H₄³⁺ as a trapezoid: a two-sided bound from Temple's inequality, with the next level bounded by Sturmians

An electron moves around these fixed nuclei, with positions (x, y, z) in bohr:
  1: charge 1 at (−0.44, 0.5, 0)
  2: charge 1 at (−0.44, −0.5, 0)
  3: charge 1 at (0.43, 1, 0)
  4: charge 1 at (0.43, −1, 0)
E is the ground-state energy. In atomic units, without the constant repulsion between the nuclei, H = −∇²/2 + V, where V is the sum over the nuclei of −(charge)/(distance from the nucleus). Write Δ for ∇².
A variational calculation with many Gaussians gives E ≈ −3.0414 (computed). It guides the search, but the proof does not rely on it. The task is to bound E from both sides, without a basis set. Proved bounds are rounded outwards at each step, and the window comes from the printed bounds.

Let E₁ be the next level among states that are even in y and z, as the lowest one is. On these states (H − E)(H − E₁) ≥ 0, as no level lies between. For a trial state with mean ⟨H⟩ < E₁ and variance σ² = ⟨H²⟩ − ⟨H⟩², that gives
  ⟨H⟩ − σ²/(E₁ − ⟨H⟩) ≤ E ≤ ⟨H⟩ (Temple's inequality).
E₁ may be replaced by a proved lower bound that is still above ⟨H⟩, but not by a variational estimate, which is too high. So first bound E₁ from below.

Let T = (k² − ∇²)/2. By the Birman–Schwinger principle, H has as many levels below −k²/2 as −kT⁻¹V has eigenvalues above k. For one nucleus of charge Z, that operator's eigenvalues are Z/n, and its eigenfunctions are the Sturmians of shell n, which are hydrogen-like orbitals that all have the exponent k. Keep the shells n ≤ N on each nucleus, and raise its other eigenvalues to Z/(N + 1). In the inner product ⟨f|T|g⟩, that gives
  −kT⁻¹V ≤ C + F,
where the number C is the sum of Z/(N + 1) over the nuclei, and F is the sum of Z(1/n − 1/(N + 1)) times the projection on each shell that is kept. F has finite rank, so its eigenvalues are those of a small matrix of the Sturmians' overlaps. These are polynomials times exponentials, such as (1 + kR) exp(−kR) for two 1s Sturmians a distance R apart. If C plus F's second largest eigenvalue on these states is at most k, then E₁ ≥ −k²/2. Each step tries one more shell on each group of nuclei, up to N = 3, and keeps the best if it gains enough. Here are the smallest such k, rounded up, as shells are added, where N is listed for the groups of nuclei {1, 2} and {3, 4}:
  N | size of the matrix | C | k | F's two largest eigenvalues | −k²/2, rounded down
  1, 1 | 2 | 2.000 | 2.39 | 0.796, 0.384 | −2.86
  2, 1 | 5 | 1.667 | 2.19 | 1.115, 0.521 | −2.40
  1, 2 | 5 | 1.667 | 2.16 | 1.050, 0.492 | −2.34 (kept)
  2, 2 | 8 | 1.333 | 1.97 | 1.416, 0.628 | −1.95 (kept)
  1, 3 | 11 | 1.500 | 2.09 | 1.219, 0.582 | −2.19
  3, 2 | 14 | 1.167 | 1.92 | 1.599, 0.753 | −1.85
  2, 3 | 14 | 1.167 | 1.91 | 1.596, 0.733 | −1.83 (kept)
  3, 3 | 20 | 1.000 | 1.87 | 1.777, 0.869 | −1.75 (kept)
At k = 1.87, the condition was verified in interval arithmetic, which proves E₁ ≥ −1.75.

Terms that are alike share a coefficient, and are written as sums:
  Σ is over all the nuclei
  Σ_A is over nuclei 1 and 2
  Σ_B is over nuclei 3 and 4
  Σ_K is over the pair (1, 2), 1.0 apart
  Σ_L is over the pairs (1, 3) and (2, 4), 1.0 apart
  Σ_M is over the pair (3, 4), 2.0 apart
Inside a sum, a is the electron's distance from the first nucleus and b from the second. So |∇a| = 1 and Δa = 2/a, and c = ∇a·∇b is the cosine of the angle between the directions to the two nuclei. Also r² = x² + y² + z².

Now take ψ = P, with P a combination of Slater-like functions, so that Hψ = VP − ΔP/2. The variance is the mean square of Hψ/ψ − ⟨H⟩, the deviation of the local energy. The tables of regions show where that is large, but do not steer the search. Each round scans a fixed list of functions, with exponents and constants sized from the variational calculation, skipping any that are nearly combinations of those in use. Of the candidates that do not raise ⟨H⟩ too far, it keeps the one that gives the least σ². The others shown are sampled afterwards, favouring a low σ² or ⟨H⟩ but leaving out near-ties with the one kept. These rounds are only computed, and the last state is then treated rigorously.

Using the computed E, draw an exponent at random near 0.9√(−2E), and round it. Start with equal orbitals on all the nuclei, P = Σ(exp(−2.2a)).
Then ⟨H⟩ ≈ −2.88 and σ² ≈ 2.4. Temple's correction is about 2.4/1.1 ≈ 2.2.

Round 1. The variance comes from these regions:
  region | probability | share of σ² | mean deviation there
  within 0.3 of nucleus 1 or 2 | 7% | 33% | 1.8
  within 0.3 of nucleus 3 or 4 | 5% | 51% | 3.2
  elsewhere | 88% | 16% | −0.3
Some of the candidates have these Laplacians:
  f = z² exp(−2.2√(1 + r²))/(1 + r²), Δf = (2/(1 + r²) − 15.4z²/((1 + r²)√(1 + r²)) − 14z²/(1 + r²)² + 4.84r²z²/(1 + r²)² + 11r²z²/((1 + r²)²√(1 + r²)) + 8r²z²/(1 + r²)³) exp(−2.2√(1 + r²)).
  f = exp(−2.2√(2 + r²)), Δf = (4.84r²/(2 + r²) + 2.2r²/((2 + r²)√(2 + r²)) − 6.6/√(2 + r²)) exp(−2.2√(2 + r²)).
  f = Σ_M(exp(−3a − 3b)), Δf = Σ_M((−6/a − 6/b + 18 + 18c) exp(−3a − 3b)).
  f = x exp(−4√(1 + r²)), Δf = (16r²x/(1 + r²) + 4r²x/((1 + r²)√(1 + r²)) − 20x/√(1 + r²)) exp(−4√(1 + r²)).
  f = Σ_L(ab exp(−2a − 2b)), Δf = Σ_L((2a/b + 2b/a − 8a − 8b + 2c + 8ab − 4ac − 4bc + 8abc) exp(−2a − 2b)).
With the coefficients that minimize σ² for each of the 90 candidates, the results include:
  function | its coefficient | ⟨H⟩ | σ²
  z² exp(−2.2√(1 + r²))/(1 + r²) | 9.3 | −2.900 | 2.01
  exp(−2.2√(2 + r²)) | 28 | −3.002 | 0.147
  Σ_M(exp(−3a − 3b)) | −28 | −2.867 | 2.33
  x exp(−4√(1 + r²)) | no gain (meaning under about 1%)
  Σ_L(ab exp(−2a − 2b)) | 7.6 | −2.968 | 0.255
Keep exp(−2.2√(2 + r²)). Rounded, P = Σ(exp(−2.2a)) + 30 exp(−2.2√(2 + r²)).
Then ⟨H⟩ ≈ −3.00 and σ² ≈ 0.15. Temple's correction is about 0.15/1.3 ≈ 0.12.

Round 2. The variance comes from these regions:
  region | probability | share of σ² | mean deviation there
  within 0.3 of nucleus 1 or 2 | 4% | 20% | −0.8
  within 0.3 of nucleus 3 or 4 | 3% | 16% | 0.3
  in between | 92% | 63% | 0.03
  over 2 from every nucleus | 1% | 1% | 0.36
Some of the candidates have these Laplacians:
  f = Σ_B(exp(−4a)), Δf = Σ_B((16 − 8/a) exp(−4a)).
  f = Σ_M((a² − b²) exp(−6a) + (b² − a²) exp(−6b)), Δf = Σ_M((−36a + 12b²/a + 36a² − 36b² + 24bc) exp(−6a) + (12a²/b − 36b − 36a² + 24ac + 36b²) exp(−6b)).
  f = Σ_L(a exp(−2.2b)), Δf = Σ_L((2/a − 4.4a/b + 4.84a − 4.4c) exp(−2.2b)).
  f = Σ_B(a exp(−2.2a)), Δf = Σ_B((2/a − 8.8 + 4.84a) exp(−2.2a)).
  f = Σ_L((a − b)² exp(−1.1a − 1.1b)), Δf = Σ_L((4(a − b)/a − 2.2(a − b)²/a − 4(a − b)/b − 2.2(a − b)²/b + 4(1 − c) + 2.42(1 + c)(a − b)²) exp(−1.1a − 1.1b)).
  f = Σ_L(exp(−1.76a − 0.44b)), Δf = Σ_L((−3.52/a − 0.88/b + 0.1936(17 + 8c)) exp(−1.76a − 0.44b)).
With the coefficients that minimize σ² for each of the 89 candidates, the results include:
  function | its coefficient | ⟨H⟩ | σ²
  Σ_B(exp(−4a)) | −0.23 | −3.011 | 0.0999
  Σ_M((a² − b²) exp(−6a) + (b² − a²) exp(−6b)) | 0.039 | −3.009 | 0.101
  Σ_L(a exp(−2.2b)) | −0.40 | −3.025 | 0.0786
  Σ_B(a exp(−2.2a)) | 0.44 | −2.994 | 0.125
  Σ_L((a − b)² exp(−1.1a − 1.1b)) | −0.73 | −3.010 | 0.101
  Σ_L(exp(−1.76a − 0.44b)) | 1.6 | −3.024 | 0.0762
Keep Σ_L(exp(−1.76a − 0.44b)). Rounded, P = Σ(exp(−2.2a)) + 35 exp(−2.2√(2 + r²)) + 2 Σ_L(exp(−1.76a − 0.44b)).
Then ⟨H⟩ ≈ −3.026 and σ² ≈ 0.078. Temple's correction is about 0.078/1.3 ≈ 0.060.

Round 3. The variance comes from these regions:
  region | probability | share of σ² | mean deviation there
  within 0.3 of nucleus 1 or 2 | 6% | 26% | within ±0.05
  within 0.3 of nucleus 3 or 4 | 2% | 7% | −0.4
  in between | 91% | 66% | within ±0.005
  over 2 from every nucleus | 1% | 1% | 0.34
Some of the candidates have these Laplacians:
  f = Σ_K((a² − b²) exp(−4a) + (b² − a²) exp(−4b)), Δf = Σ_K((−24a + 8b²/a + 16a² − 16b² + 16bc) exp(−4a) + (8a²/b − 24b − 16a² + 16ac + 16b²) exp(−4b)).
  f = Σ_L((a + b) exp(−1.1a − 1.1b)), Δf = Σ_L((2/a − 2.2(a + b)/a + 2/b − 2.2(a + b)/b − 4.4(1 + c) + 2.42(1 + c)(a + b)) exp(−1.1a − 1.1b)).
  f = Σ_B(exp(−6a)), Δf = Σ_B((36 − 12/a) exp(−6a)).
  f = Σ_K((a + b)² exp(−1.1a − 1.1b)), Δf = Σ_K((4(a + b)/a − 2.2(a + b)²/a + 4(a + b)/b − 2.2(a + b)²/b + 4(1 + c) − 8.8(1 + c)(a + b) + 2.42(1 + c)(a + b)²) exp(−1.1a − 1.1b)).
  f = Σ_K((a − b)² exp(−1.1a − 1.1b)), Δf = Σ_K((4(a − b)/a − 2.2(a − b)²/a − 4(a − b)/b − 2.2(a − b)²/b + 4(1 − c) + 2.42(1 + c)(a − b)²) exp(−1.1a − 1.1b)).
  f = x² exp(−2.2√(2 + r²))/(2 + r²), Δf = (2/(2 + r²) − 15.4x²/((2 + r²)√(2 + r²)) − 14x²/(2 + r²)² + 4.84r²x²/(2 + r²)² + 11r²x²/((2 + r²)²√(2 + r²)) + 8r²x²/(2 + r²)³) exp(−2.2√(2 + r²)).
With the coefficients that minimize σ² for each of the 88 candidates, the results include:
  function | its coefficient | ⟨H⟩ | σ²
  Σ_K((a² − b²) exp(−4a) + (b² − a²) exp(−4b)) | 0.56 | −3.0358 | 0.0272
  Σ_L((a + b) exp(−1.1a − 1.1b)) | no gain
  Σ_B(exp(−6a)) | −0.051 | −3.0233 | 0.0752
  Σ_K((a + b)² exp(−1.1a − 1.1b)) | −0.34 | −3.0287 | 0.0617
  Σ_K((a − b)² exp(−1.1a − 1.1b)) | −2.7 | −3.0378 | 0.0195
  x² exp(−2.2√(2 + r²))/(2 + r²) | −9.0 | −3.0252 | 0.0733
Keep Σ_K((a − b)² exp(−1.1a − 1.1b)). Rounded, P = Σ(exp(−2.2a)) + 20 exp(−2.2√(2 + r²)) + 4 Σ_L(exp(−1.76a − 0.44b)) − 2.7 Σ_K((a − b)² exp(−1.1a − 1.1b)).
Then ⟨H⟩ ≈ −3.038 and σ² ≈ 0.020. Temple's correction is about 0.020/1.3 ≈ 0.015.

Round 4. The variance comes from these regions:
  region | probability | share of σ² | mean deviation there
  within 0.3 of nucleus 1 or 2 | 6% | 13% | −0.04
  within 0.3 of nucleus 3 or 4 | 2% | 19% | −0.10
  in between | 91% | 66% | within ±0.005
  over 2 from every nucleus | 1% | 2% | 0.25
Some of the candidates have these Laplacians:
  f = z² exp(−4√(2 + r²)), Δf = (2 + 16r²z²/(2 + r²) + 4r²z²/((2 + r²)√(2 + r²)) − 28z²/√(2 + r²)) exp(−4√(2 + r²)).
  f = Σ_L(ab exp(−3a − 3b)), Δf = Σ_L((2a/b + 2b/a − 6a(2 + c) − 6b(2 + c) + 2c + 18ab(1 + c)) exp(−3a − 3b)).
  f = x² exp(−2.2√(1 + r²))/(1 + r²), Δf = (2/(1 + r²) − 15.4x²/((1 + r²)√(1 + r²)) − 14x²/(1 + r²)² + 4.84r²x²/(1 + r²)² + 11r²x²/((1 + r²)²√(1 + r²)) + 8r²x²/(1 + r²)³) exp(−2.2√(1 + r²)).
With the coefficients that minimize σ² for each of the 87 candidates, the results include:
  function | its coefficient | ⟨H⟩ | σ²
  z² exp(−4√(2 + r²)) | −74 | −3.0384 | 0.0169
  Σ_L(ab exp(−3a − 3b)) | 6.7 | −3.0388 | 0.0136
  x² exp(−2.2√(1 + r²))/(1 + r²) | no gain
Keep Σ_L(ab exp(−3a − 3b)). Rounded, P = Σ(exp(−2.2a)) + 19 exp(−2.2√(2 + r²)) + 3.2 Σ_L(exp(−1.76a − 0.44b)) − 2 Σ_K((a − b)² exp(−1.1a − 1.1b)) + 7 Σ_L(ab exp(−3a − 3b)).
Then ⟨H⟩ ≈ −3.039 and σ² ≈ 0.014. Temple's correction is about 0.014/1.3 ≈ 0.011.

Round 5. The variance comes from these regions:
  region | probability | share of σ² | mean deviation there
  within 0.3 of nucleus 1 or 2 | 6% | 15% | −0.04
  within 0.3 of nucleus 3 or 4 | 2% | 14% | −0.06
  in between | 91% | 68% | within ±0.005
  over 2 from every nucleus | 1% | 3% | 0.26
Some of the candidates have these Laplacians:
  f = Σ_K(b² exp(−2.2a) + a² exp(−2.2b)), Δf = Σ_K((6 − 4.4b²/a + 4.84b² − 8.8bc) exp(−2.2a) + (6 − 4.4a²/b + 4.84a² − 8.8ac) exp(−2.2b)).
  f = Σ_M((a − b)² exp(−1.1a − 1.1b)), Δf = Σ_M((4(a − b)/a − 2.2(a − b)²/a − 4(a − b)/b − 2.2(a − b)²/b + 4(1 − c) + 2.42(1 + c)(a − b)²) exp(−1.1a − 1.1b)).
  f = r² exp(−2.2√(1 + r²)), Δf = (6 + 4.84r⁴/(1 + r²) + 2.2r⁴/((1 + r²)√(1 + r²)) − 15.4r²/√(1 + r²)) exp(−2.2√(1 + r²)).
  f = Σ_M(b exp(−2.2a) + a exp(−2.2b)), Δf = Σ_M((2/b − 4.4b/a + 4.84b − 4.4c) exp(−2.2a) + (2/a − 4.4a/b + 4.84a − 4.4c) exp(−2.2b)).
With the coefficients that minimize σ² for each of the 86 candidates, the results include:
  function | its coefficient | ⟨H⟩ | σ²
  Σ_K(b² exp(−2.2a) + a² exp(−2.2b)) | −0.18 | −3.0401 | 0.00922
  Σ_M((a − b)² exp(−1.1a − 1.1b)) | −0.27 | −3.0391 | 0.0133
  r² exp(−2.2√(1 + r²)) | −0.94 | −3.0408 | 0.00952
  Σ_M(b exp(−2.2a) + a exp(−2.2b)) | −0.17 | −3.0399 | 0.00814
  x exp(−4√(1 + r²)) | 11 | −3.0395 | 0.0125
Keep Σ_M(b exp(−2.2a) + a exp(−2.2b)). Rounded, P = Σ(exp(−2.2a)) + 12 exp(−2.2√(2 + r²)) + 1.5 Σ_L(exp(−1.76a − 0.44b)) − 1.35 Σ_K((a − b)² exp(−1.1a − 1.1b)) + 6 Σ_L(ab exp(−3a − 3b)) − 0.17 Σ_M(b exp(−2.2a) + a exp(−2.2b)).
Then ⟨H⟩ ≈ −3.0399 and σ² ≈ 0.0082. Temple's correction is about 0.0082/1.3 ≈ 0.0063.

Round 6. The variance comes from these regions:
  region | probability | share of σ² | mean deviation there
  within 0.3 of nucleus 1 or 2 | 6% | 8% | 0.01
  within 0.3 of nucleus 3 or 4 | 2% | 17% | −0.01
  in between | 91% | 71% | within ±0.005
  over 2 from every nucleus | 1% | 4% | 0.22
Some of the candidates have these Laplacians:
  f = Σ_B(exp(−2.2a)), Δf = Σ_B((4.84 − 4.4/a) exp(−2.2a)).
  f = Σ_A(a exp(−2.2a)), Δf = Σ_A((2/a − 8.8 + 4.84a) exp(−2.2a)).
With the coefficients that minimize σ² for each of the 85 candidates, the results include:
  function | its coefficient | ⟨H⟩ | σ²
  Σ_B(exp(−2.2a)) | 0.13 | −3.0400 | 0.00795
  Σ_L(ab exp(−2a − 2b)) | 1.3 | −3.0403 | 0.00688
  r² exp(−2.2√(1 + r²)) | −0.45 | −3.0407 | 0.00643
  Σ_A(a exp(−2.2a)) | −0.087 | −3.0401 | 0.00790
Keep r² exp(−2.2√(1 + r²)). Rounded, P = Σ(exp(−2.2a)) + 14 exp(−2.2√(2 + r²)) + 1.6 Σ_L(exp(−1.76a − 0.44b)) − 1.3 Σ_K((a − b)² exp(−1.1a − 1.1b)) + 6 Σ_L(ab exp(−3a − 3b)) − 0.15 Σ_M(b exp(−2.2a) + a exp(−2.2b)) − 0.5r² exp(−2.2√(1 + r²)).
Then ⟨H⟩ ≈ −3.0406 and σ² ≈ 0.0065. Temple's correction is about 0.0065/1.3 ≈ 0.0050.
One more round still finds a gain, but only six rounds were planned, so stop here.

For the last state kept, integration with interval arithmetic on boxes, with separate bounds at the nuclei and far away, gives −3.04107 ≤ ⟨H⟩ ≤ −3.04021 and σ² ≤ 0.00660. Temple's correction is at most 0.00660/1.29 ≤ 0.00512, which proves −3.04619 ≤ E ≤ −3.04021, a window of 0.0060.